He⁺ in a cavity of radius 8 and in an electric field of 0.04, m = 1: a lower bound from the local energy, built term by term

An electron moves at distance r from a nucleus of charge 2 fixed at the origin. An electric field of 0.04 is parallel to z. A hard wall confines it to r ≤ 8. E is the lowest level with angular momentum 1 about the z axis. In atomic units
  H = −∇²/2 + V, with V = z/25 − 2/r.
A large variational calculation gives E ≈ −0.507229 (computed). The task is to prove a lower bound without a basis set.

The configurations are |z| ≤ r with r ≤ 8. The lowest state is unique and has no nodes beyond those that its symmetry forces, so it is χ times a function of r and z, where χ = x + iy. As ∇²χ = 0, ∇²(χf) = χΔf, where Δf = ∇²f + 2∇χ·∇f/χ. Then
  |∇r|² = 1, |∇z|² = 1, ∇r·∇z = z/r, Δr = 4/r, Δz = 0.

The local energy of φ = χ exp(−S) is
  W = Hφ/φ = V + ΔS/2 − |∇S|²/2.
For any state ψ of this form, integration by parts gives ⟨ψ|H − W|ψ⟩ = ∫|∇ψ − ψ∇φ/φ|²/2 ≥ 0, so E ≥ inf W (Barta's inequality). Here S must be finite inside the region. It may have cusps, but no kink across a surface, which would add a delta function to W. W is concave in the coefficients of S, so optimizing them is a convex problem with one constraint for each configuration, and only a few constraints are active. Adding a multiple of f to S changes W at the rate Δf/2 − ∇S·∇f. It can raise the best bound by at most its coefficient times the sum of these rates, weighted by the active constraints' Lagrange multipliers. Limits are for ε → 0⁺. Where W diverges, the constraint is that its leading coefficient is not negative, and the rates are those of that coefficient. The rates use the printed coefficients. Multipliers and optimized values are only computed. The multipliers add up to 1, apart from those where W diverges, and negligible ones are left out. “Proved” means that W ≥ the bound, with its denominators cleared, was verified rigorously for all configurations by Bernstein subdivision. Proved bounds are rounded down, and the gaps and their percentages come from the bounds and E as printed.

Start with S = αr + βz + γ ln(8 − r), for which
  W = 2(α − 1)/r − β²/2 + z/25 − 2γ/(r(8 − r)) − γ/(2(8 − r)²) − (α − γ/(8 − r))²/2 − βz(α − γ/(8 − r))/r.
With γ = −0.08, β = 0.17 and α = 1, E ≥ −0.638 is proved, which leaves a gap of 0.13 to the computed E.
At the optimum, the active constraints are:
  (1) r = 7.09, z = −7.09 (along −z): multiplier 0.56
  (2) r = 0.99, z = 0.99 (along +z): multiplier 0.44
Constraint (1) lies on z = −r, where
  W = 2(α − 1)/r − r/25 − 2γ/(r(8 − r)) − γ/(2(8 − r)²) − (α − β − γ/(8 − r))²/2.

Each new term comes from a scan of simple ones, with constants sized from the variational wave function. Every candidate in turn is added, with all the coefficients roughly optimized, and one is picked by how much of the gap it closes, with a penalty for a long Δf. The other candidates shown are sampled afterwards, favouring those that gain, but leaving out any that beat it or nearly tie. Pairs of the candidates shown are tried too, though some may be skipped. A pair is kept only if it looks clearly better than those tried that include the term picked and have no tiny coefficient. The search also tries dropping a term that it added earlier, or changing any constant in it. These tries are reported only when they are adopted.

Round 1. About 50 candidates are tried for a term δf, including these:
  f = z²/(3 + r²), Δf = 2/(3 + r²) − 18z²/(3 + r²)² + 8r²z²/(3 + r²)³.
  f = ln(10 + r − z), Δf = 4/(r(10 + r − z)) − 2/(10 + r − z)² + 2z/(r(10 + r − z)²).
  f = z/(10 + r), Δf = 2z/(10 + r)³ − 6z/(r(10 + r)²).
  f = rz², Δf = 2r + 8z²/r.
With all the coefficients optimized again:
  f | rates at (1), (2) | weighted sum | best δ | bound
  z²/(3 + r²) | −0.088, −0.69 | −0.35 | −0.21 | −0.583
  ln(10 + r − z) | −0.068, 0.20 | 0.050 | 3.0 | −0.523
  z/(10 + r) | 0.040, −0.12 | −0.030 | −3.9 | −0.555
  rz² | −100, 1.5 | −55 | −0.0032 | −0.567
Keep ln(10 + r − z), so that S = αr + βz + γ ln(8 − r) + δ ln(10 + r − z).
With δ = 3, γ = −0.25, β = 0.35 and α = 0.706, E ≥ −0.5229 is proved, which leaves a gap of 0.016.
At the optimum, the active constraints are:
  (1) r = 1.8, z = 0 (at 90° to +z): multiplier 0.84
  (2) r = 6.6, z = −4.6 (at 134° to +z): multiplier 0.16

Round 2. About 45 candidates are tried for a term ηf, including these:
  f = r²z, Δf = 14z.
  f = r², Δf = 10.
  f = ln(20 + r²), Δf = 10/(20 + r²) − 4r²/(20 + r²)².
  f = z/(20 + r²), Δf = 8r²z/(20 + r²)³ − 14z/(20 + r²)².
  f = z/(10 + r).
  f = 1/(3 + r − z), Δf = −12/(r(3 + r − z)³).
With all the coefficients optimized again:
  f | rates at (1), (2) | weighted sum | best η | bound
  r²z | −0.31, 43 | 6.6 | 0.0013 | −0.5170
  r² | 1.4, −6.6 | 0.12 | no gain (meaning under about 1% of what is left to gain)
  ln(20 + r²) | 0.048, −0.13 | 0.020 | 0.22 | −0.5186
  z/(20 + r²) | −0.0041, −0.00042 | −0.0035 | −2.2 | −0.5156
  z/(10 + r) | −0.0081, 0.022 | −0.0033 | −2.0 | −0.5166
  1/(3 + r − z) | 0.0091, 0.0066 | 0.0087 | 0.53 | −0.5189
Keep z/(20 + r²), so that S = αr + βz + γ ln(8 − r) + δ ln(10 + r − z) + ηz/(20 + r²).
With η = −2.2, δ = 1.6, γ = −0.14, β = 0.332 and α = 0.839, E ≥ −0.5159 is proved, which leaves a gap of 0.0087.
At the optimum, the active constraints are:
  (1) r = 1.57, z = −0.23 (at 98° to +z): multiplier 0.64
  (2) r = 3.8, z = 1.7 (at 63° to +z): multiplier 0.19
  (3) r = 6.7, z = −6.7 (along −z): multiplier 0.11
  (4) r = 6.7, z = −1.6 (at 104° to +z): multiplier 0.06

Round 3. About 45 candidates are tried for a term ζf, including these:
  f = rz².
  f = r²z.
  f = z², Δf = 2.
  f = ln(20 + r² − z²), Δf = 8/(20 + r² − z²) − 4r²/(20 + r² − z²)² + 4z²/(20 + r² − z²)².
  f = r³, Δf = 18r.
With all the coefficients optimized again:
  f | rates at (1), (2), (3), (4) | weighted sum | best ζ | bound
  rz² | 1.6, −4.0, −66, 5.0 | −6.7 | −0.00041 | −0.5145
  r²z | −0.79, −11, 53, 11 | 3.9 | 0.00053 | −0.5144
  z² | 0.98, −1.0, −8.9, 0.89 | −0.49 | −0.00094 | −0.5154
  ln(20 + r² − z²) | 0.033, −0.095, 0.2, −0.16 | 0.015 | no gain
  r³ | 6.9, −13, −39, −71 | −6.6 | −0.0014 | −0.5115
Keep r³, so that S = αr + βz + γ ln(8 − r) + δ ln(10 + r − z) + ηz/(20 + r²) + ζr³.
With ζ = −0.0014, η = −2.4, δ = 0.84, γ = −0.59, β = 0.272 and α = 0.846, E ≥ −0.5117 is proved, which leaves a gap of 0.0045.
At the optimum, the active constraints are:
  (1) r = 2.02, z = −0.45 (at 103° to +z): multiplier 0.674
  (2) r = 3.1, z = 1.2 (at 67° to +z): multiplier 0.2
  (3) r = 6, z = −6 (along −z): multiplier 0.09
  (4) r = 0.37, z = 0.37 (along +z): multiplier 0.03
  (5) r = 7.2, z = 7.2 (along +z): multiplier 0.006
Constraint (4) lies on z = r, where
  W = (10α + δ − 10)/(5r) + (225ζ + 1)r/25 − 7ηr/(20 + r²)² + 4ηr³/(20 + r²)³ − 2γ/(r(8 − r)) − γ/(2(8 − r)²) − (α + β + 3ζr² + η/(20 + r²) − 2ηr²/(20 + r²)² − γ/(8 − r))²/2.

Round 4. About 45 candidates are tried for a term κf, including these:
  f = z³, Δf = 6z.
  f = rz².
  f = 1/(1 + r − z), Δf = −4/(r(1 + r − z)³).
  f = ln(1 + r), Δf = 4/(r(1 + r)) − 1/(1 + r)².
  f = z²/r, Δf = 2/r − 6z²/r³.
  f = z²/(3 + r)², Δf = 2/(3 + r)² − 16z²/(r(3 + r)³) + 6z²/(3 + r)⁴.
With all the coefficients optimized again:
  f | rates at (1), (2), (3), (4), (5) | weighted sum | best κ | bound
  z³ | −1.3, 1.4, 66, 0.67, −240 | 3.9 | 0.00013 | −0.5112
  rz² | 2.0, −0.40, −54, 1.4, −220 | −4.9 | −0.00017 | −0.5110
  1/(1 + r − z) | 0.066, 0.039, 0.0091, −5.4, −0.28 | −0.11 | −0.0088 | −0.5111
  ln(1 + r) | −0.046, −0.13, −0.074, 2.9, −0.18 | 0.022 | no gain
  z²/r | 0.42, −0.061, −1.1, −6.5, −1.9 | −0.035 | no gain
  z²/(3 + r)² | 0.033, −0.0060, −0.076, −0.049, −0.098 | 0.012 | 0.034 | −0.5112
Keep rz², so that S = αr + βz + γ ln(8 − r) + δ ln(10 + r − z) + ηz/(20 + r²) + ζr³ + κrz².
With κ = −0.0002, ζ = −0.0013, η = −2.4, δ = 0.72, γ = −0.57, β = 0.26 and α = 0.8605, E ≥ −0.5112 is proved, which leaves a gap of 0.0040.
At the optimum, the active constraints are:
  (1) r = 2.14, z = −0.59 (at 106° to +z): multiplier 0.59
  (2) r = 2.97, z = 0.56 (at 79° to +z): multiplier 0.3
  (3) r = 6.4, z = −2.3 (at 111° to +z): multiplier 0.04
  (4) r = 0.37, z = 0.37 (along +z): multiplier 0.04
  (5) r = 6, z = −6 (along −z): multiplier 0.03

Round 5. Try other constants in the term ln(10 + r − z), written as ln(k + r − z):
  k = 2: −0.5099
  k = 5: −0.5107
Keep k = 2, so that S = αr + βz + γ ln(8 − r) + δ ln(2 + r − z) + ηz/(20 + r²) + ζr³ + κrz².
With κ = −0.00036, ζ = −0.0016, η = −2.54, δ = 0.06, γ = −0.67, β = 0.2215 and α = 0.889, E ≥ −0.5101 is proved, which leaves a gap of 0.0029.
At the optimum, the active constraints are:
  (1) r = 2.04, z = −0.51 (at 104° to +z): multiplier 0.608
  (2) r = 2.8, z = 0.7 (at 76° to +z): multiplier 0.27
  (3) r = 6.2, z = −3.3 (at 122° to +z): multiplier 0.04
  (4) r = 0.4, z = 0.3 (at 41° to +z): multiplier 0.03
  (5) r = 5.7, z = −5.7 (along −z): multiplier 0.03
  (6) r = 6.6, z = −1.5 (at 103° to +z): multiplier 0.02
  (7) r = 2, z = −2 (along −z): multiplier 0.002

Round 6. About 40 candidates are tried for a term νf, including these:
  f = z/(1 + r)², Δf = 6z/(1 + r)⁴ − 12z/(r(1 + r)³).
  f = 1/(1 + r − z).
  f = ln(1 + r).
  f = z²/(10 + r)², Δf = 2/(10 + r)² − 16z²/(r(10 + r)³) + 6z²/(10 + r)⁴.
  f = ln(3 + r²), Δf = 10/(3 + r²) − 4r²/(3 + r²)².
With all the coefficients optimized again:
  f | best ν | bound
  z/(1 + r)² | −0.0069 | −0.50968
  1/(1 + r − z) | −0.0089 | −0.50975
  ln(1 + r) | 0.0064 | −0.50989
  z²/(10 + r)² | 0.062 | −0.50983
  ln(3 + r²) | −0.023 | −0.50956
Keep ln(3 + r²), so that S = αr + βz + γ ln(8 − r) + δ ln(2 + r − z) + ηz/(20 + r²) + ζr³ + κrz² + ν ln(3 + r²).
With ν = −0.02, κ = −0.0004, ζ = −0.0018, η = −2.5, δ = 0.05, γ = −0.71, β = 0.21724 and α = 0.8988, E ≥ −0.5097 is proved, which leaves a gap of 0.0025.
At the optimum, the active constraints are:
  (1) r = 2.71, z = 0.44 (at 81° to +z): multiplier 0.43
  (2) r = 2.15, z = −2.15 (along −z): multiplier 0.18
  (3) r = 1, z = 0.36 (at 69° to +z): multiplier 0.16
  (4) r = 2.04, z = −0.39 (at 101° to +z): multiplier 0.15
  (5) r = 5.9, z = −4.1 (at 134° to +z): multiplier 0.06
  (6) r = 6.9, z = −0.4 (at 93° to +z): multiplier 0.02

Round 7. About 35 candidates are tried for a term τf, including these:
  f = z/(1 + r), Δf = 2z/(1 + r)³ − 6z/(r(1 + r)²).
  f = z/(3 + r²), Δf = 8r²z/(3 + r²)³ − 14z/(3 + r²)².
  f = z/(10 + r²), Δf = 8r²z/(10 + r²)³ − 14z/(10 + r²)².
  f = z².
With all the coefficients optimized again:
  f | rates at (1), (2), (3), (4), (5), (6) | weighted sum | best τ | bound
  z/(1 + r) | −0.069, 0.32, −0.35, 0.036, 0.030, −0.019 | −0.021 | −0.039 | −0.50889
  z/(3 + r²) | −0.021, 0.15, −0.20, 0.017, −0.0065, −0.0043 | −0.012 | −0.041 | −0.50924
  z/(10 + r²) | −0.0156, 0.0788, −0.0537, 0.00970, −0.00168, −0.00346 | 0.00017 | no gain
  z² | 0.76, −2.6, 0.68, 0.93, −3.2, 1.1 | −0.063 | no gain
Keep z/(1 + r), so that S = αr + βz + γ ln(8 − r) + δ ln(2 + r − z) + ηz/(20 + r²) + ζr³ + κrz² + ν ln(3 + r²) + τz/(1 + r).
With τ = −0.04, ν = −0.031, κ = −0.00066, ζ = −0.0022, η = −2.02, δ = 0.013, γ = −0.82, β = 0.2007 and α = 0.8997, E ≥ −0.50895 is proved, which leaves a gap of 0.0017.

In all, S = 0.8997r + 0.2007z − 0.82 ln(8 − r) + 0.013 ln(2 + r − z) − 2.02z/(20 + r²) − 0.0022r³ − 0.00066rz² − 0.031 ln(3 + r²) − 0.04z/(1 + r)
gives E ≥ −0.50895. The gap is 1.3% of the first one. Optimized, all the terms give −0.50889, and leaving out one that was added earlier would give:
  without ln(2 + r − z): −0.5095
  without z/(20 + r²): −0.5171
  without r³: −0.5150
  without rz²: −0.5117
  without ln(3 + r²): −0.5097